Ground-state bootstrap of a Kerr oscillator with two-photon driving

A bosonic mode a has, with no cut-off on the number of quanta,
  H = a†²a² + 2a†a − 2(a†² + a²) + 0.1(a†³a + a†a³).
Bound its lowest eigenvalue E₀ on both sides.

Bounds, including derived ones, are rounded outwards (lower ones down, upper ones up). Widths and growth factors come from the printed numbers, and keep two significant digits.

Means are taken in a ground state, averaged over a → −a and complex conjugation, so they are real. The equation of motion is
  [a, H] = 0.3a†²a + 2a†a² + 0.1a³ − 4a† + 2a
For y(m, n) = ⟨a†ᵐaⁿ⟩, stationarity is the recursion
  0.1(m − 3n) y(m + 2, n) + 2(m − n) y(m + 1, n + 1) + 0.1(3m − n) y(m, n + 2) − 0.1n(3n − 43) y(m + 1, n − 1) + (m − n)(m + n + 1) y(m, n) + 0.1m(3m − 43) y(m − 1, n + 1) − 0.1n(n − 1)(n − 22) y(m, n − 2) + 0.1m(m − 1)(m − 22) y(m − 2, n) = 0
Some of its first cases, as ⟨[O, H]⟩ = 0, are
  O = a²: 0.2⟨a⁴⟩ + 4⟨a†a³⟩ + 0.6⟨a†²a²⟩ + 6⟨a²⟩ − 7.4⟨a†a⟩ − 4 = 0
  O = a†a³: 4⟨a†²a⁴⟩ + 0.8⟨a†³a³⟩ + 4⟨a⁴⟩ + 10⟨a†a³⟩ − 10.2⟨a†²a²⟩ − 11.4⟨a†a⟩ = 0
  O = a⁴: 0.4⟨a⁶⟩ + 8⟨a†a⁵⟩ + 1.2⟨a†²a⁴⟩ + 20⟨a⁴⟩ − 12.4⟨a†a³⟩ − 21.6⟨a²⟩ = 0
  O = a†a⁵: 0.2⟨a†a⁷⟩ + 8⟨a†²a⁶⟩ + 1.4⟨a†³a⁵⟩ + 4⟨a⁶⟩ + 28⟨a†a⁵⟩ − 14⟨a†²a⁴⟩ − 34⟨a†a³⟩ = 0
No operator lowers the ground energy, so ⟨O†[H, O]⟩ ≥ 0:
  O = a: −0.4⟨a†a³⟩ − 2⟨a†²a²⟩ + 4⟨a²⟩ − 2⟨a†a⟩ ≥ 0
  O = a†: 0.4⟨a†a³⟩ + 2⟨a†²a²⟩ − 3.4⟨a²⟩ + 6⟨a†a⟩ + 2 ≥ 0
  O = a†a: −0.4⟨a†a³⟩ + 8⟨a²⟩ ≥ 0
  O = a²: −0.8⟨a†²a⁴⟩ − 4⟨a†³a³⟩ + 7.4⟨a†a³⟩ − 6⟨a†²a²⟩ + 4⟨a²⟩ ≥ 0
  O = a†²: 0.8⟨a†²a⁴⟩ + 4⟨a†³a³⟩ − 3.4⟨a†a³⟩ + 30⟨a†²a²⟩ − 15.2⟨a²⟩ + 48⟨a†a⟩ + 12 ≥ 0

For a short certificate, H equals −1.68 + Σ v†Gv, where the positive pivots of G's Gaussian elimination show that it is a sum of squares:
  v = (a², a†a, 1), G = [0.9869, 0.1, −1.023; 0.1, 0.0131, −0.10605; −1.023, −0.10605, 1.081], pivots ≈ 0.99, 0.0030, 0.019
    v†Gv = 0.1(a†³a + a†a³) + a†²a² − 1.023(a†² + a²) − 0.199a†a + 1.081
  v = (a, a†), G = [1.6, −0.977; −0.977, 0.599], pivots ≈ 1.6, 0.0024
    v†Gv = −0.977(a†² + a²) + 2.199a†a + 0.599
So E₀ ≥ −1.68.

By themselves, squares O†O with O above degree 2 add nothing, since their leading terms can't cancel. They count in the rows that impose both ⟨O†O⟩ ≥ 0 and ⟨O†[H, O]⟩ ≥ 0. The table has the least and greatest ⟨H⟩ that the constraints allow, for all O up to a degree, from exactly checked semidefinite duals. The width between them is relative to 0.627, the best upper bound's gain over the best coherent state, whose energy is about −0.833.

constraints | free moments | lower | upper | width | seconds
squares only | 5 | −1.654 | none | — | 0.02
both, degree 2 | 6 | −1.654 | −1.086 | 0.91 | 0.04
both, degree 3 | 8 | −1.46053 | −1.401 | 0.095 | 0.06
both, degree 4 | 10 | −1.460042577 | −1.4600392 | 5.4×10⁻⁶ | 0.08
both, degree 5 | 12 | −1.460042511 | −1.460042510 | 1.6×10⁻⁹ | 0.1

A trial state with 70 oscillator states gives E₀ ≤ −1.460042510. With constraints left out at degree 4, each bound's distance from the opposite end of the best interval, [−1.460042511, −1.460042510], grows by the factor in brackets:

restriction | lower | upper
O above degree 2 only annihilates | −1.572 (×1.7×10⁶) | −1.086 (×1.1×10⁵)
O above degree 2 has at most one creation operator | −1.4633 (×49000) | −1.390 (×21000)
⟨O†[H, O]⟩ ≥ 0 only to degree 3, stationarity kept | −1.460042578 (×1.0) | −1.4600392 (×1.0)
⟨O†O⟩ only to degree 3 | −1.460103 (×900) | −1.442 (×5400)

With ⟨H⟩ at most the trial state's energy, the constraints bound other means, beside uncertified values.

mean of | certified at degree 4 | an optimum with squares only
a†a | [0.50034, 0.50036] | 0.59
a†²a² | [0.68921, 0.68922] | 0.96
a†² + a² | [1.63039, 1.63040] | 1.95

The best coherent state, rounded to a = 0.9, gives E₀ ≤ −0.832. On the Fock states |0⟩, |2⟩, |4⟩, |6⟩,
  H = [0, −2√2, 0, 0; −2√2, 6, −3.6√3, 0; 0, −3.6√3, 20, −1.6√30; 0, 0, −1.6√30, 42],
and the vector (1, 0.52, 0.16, 0.03) gives E₀ ≤ −1.4581. The ratio ⟨a†²a²⟩/⟨a†a⟩² is in [2.7528, 2.7532], so the quanta are bunched. The variance of i(a† − a) is in [0.3702, 0.3704], below the vacuum's 1.